11 + 4 unequal charges on the sphere S² with the logarithmic repulsion −ln r

15 classical particles lie on the unit sphere in ℝ³: 11 of kind A with charge q = 1 and 4 of kind B with charge q = 3. A pair at chord distance r has the energy qq′ times −ln r. Enclose the lowest total energy E₀.

Bounds are rounded outwards (lower ones down, upper ones up). Unless stated otherwise, gaps come from the printed bounds.

With t = x·y = 1 − r²/2, two unit charges have f(t) = −½ ln(2 − 2t). The zonal polynomials of S² are P₁ = t, P₂ = (3t² − 1)/2, P₃ = (5t³ − 3t)/2, P₄ = (35t⁴ − 30t² + 3)/8, … By the addition theorem, Σ_ij z_i z_j P_k(t_ij) ≥ 0 for any weights z.

First take z = q. Then any h = Σ c_k P_k ≤ f with c₁, c₂, … ≥ 0 gives E₀ ≥ [529c₀ − 47h(1)]/2, as Σq = 23 and Σq² = 47. That is the Delsarte–Yudin problem for M = 529/47 ≈ 11.255 equal particles. If their low multipoles vanished, a particle's partners would have Σ t^j = M⟨t^j⟩ − 1, with the uniform average ⟨t^j⟩, that is −1, 2.7518, −1, 1.2511, −1, … The best h of degree m touches f at the nodes t of their Gauss or Radau rule, with weights w, and proves 23.5 Σ w f. The table uses the unrounded t and w.
m | t (w) | f(t) | lower bound
1 | −0.098 (10.26) | −0.3931 | −94.8
2 | −1 (2.47), 0.189 (7.78) | −0.6931, −0.2417 | −84.48
3 | −0.648 (4.72), 0.373 (5.53) | −0.5964, −0.1136 | −80.96
4 | −1 (0.87), −0.476 (4.55), 0.420 (4.84) | −0.6931, −0.5414, −0.07441 | −80.43

A single h touches f at the same t for all pairs, whatever their charges. Instead give pairs of the kinds a and b their own h_ab = c_ab + Σ G_k[a, b] P_k ≤ f. If the matrices G_k are positive semidefinite, each multipole term T_k = ½ Σ_ij q_i q_j G_k[a_i, a_j] P_k(t_ij) is nonnegative, and E is a constant plus Σ_pairs qq′(f − h_ab) + Σ T_k. A certificate of degree 4, checked in interval arithmetic, is
h_AA = −0.23045 + 0.6615 P₁ + 0.2848 P₂ + 0.1343 P₃ + 0.0483 P₄
h_AB = −0.24285 + 0.6146 P₁ + 0.2247 P₂ + 0.0771 P₃ + 0.0167 P₄
h_BB = −0.26037 + 0.5711 P₁ + 0.1773 P₂ + 0.0448 P₃ + 0.0058 P₄
The G_k pass an exact positivity test, with determinants 4.9×10⁻⁵, 5.0×10⁻⁶, 7.2×10⁻⁵, 1.3×10⁻⁶. The constant is qq′c_ab for each pair, less ½q² Σ_k G_k[a, a] for each particle:
E₀ ≥ 55 × (−0.23045) + 132 × (−0.24285) + 54 × (−0.26037) − 5.5 × 1.1289 − 18 × 0.799 = −79.38188.

Semidefinite programs give the best certificates. The middle columns are the dual optimum's nearest shell with at least 0.05 partners, as t (partners), and are uncertified.
degree | A around A | A around B | B around B | lower bound | seconds
1 | 0.004 (10) | −0.096 (11) | −0.205 (3) | −94.5 | 0.07
2 | 0.334 (8.25) | 0.187 (7.6) | 0.016 (2.67) | −84.03 | 0.07
4 | 0.657 (4.22) | 0.384 (5.43) | 0.11 (2.03) | −79.369 | 0.1
5 | 0.69 (3.54) | 0.411 (5.26) | 0.101 (1.99) | −79.099 | 0.1
6 | 0.702 (2.88) | 0.439 (5.52) | 0.135 (1.29) | −78.9474 | 0.2
10 | 0.702 (2.99) | 0.453 (4.89) | 0.161 (1.39) | −78.8983 | 0.3
18 | 0.703 (2.61) | 0.453 (5.63) | 0.16 (0.89) | −78.8973 | 0.7

The best of 800 numerical descents (point group C2v) has its nearest pairs in these ranges (up to four in a row).
pairs | t (partners) | energy of all such pairs
A around A | 0.73 to 0.67 (3.64), 0.59 (0.36), 0.2 to 0.18 (1.09), 0.11 to 0.1 (1.45) | −7.97637
A around B | 0.49 to 0.42 (3), −0.04 (0.5), −0.15 (1), −0.23 to −0.29 (1.5) | −53.70488
B around B | 0.19 to 0.18 (2.5), −0.9 (0.5) | −17.18180
So −78.8973 ≤ E₀ ≤ −78.8630. Relative to the correlation energy (the 32.31 saved over random positions), the gap is 4.8% with a single h of degree 4, and with matrices 48% at degree 1, 16% at 2, 1.6% at 4, 0.73% at 5, 0.26% at 6, 0.11% at 10 and 0.11% at 18.

From unrounded values, the last gap comes from f − h on AA pairs (22%), f − h on AB pairs (18%), T₄ (17%), T₆ (15%) and other terms, each no larger (28% in all). In the degree-18 certificate, the top eigenvectors of G₁, G₂, …, times the charges, weight a B 2.73, 2.21, 1.48, 0.62, −0.3, −1.2 times as much as an A, against the charge ratio 3.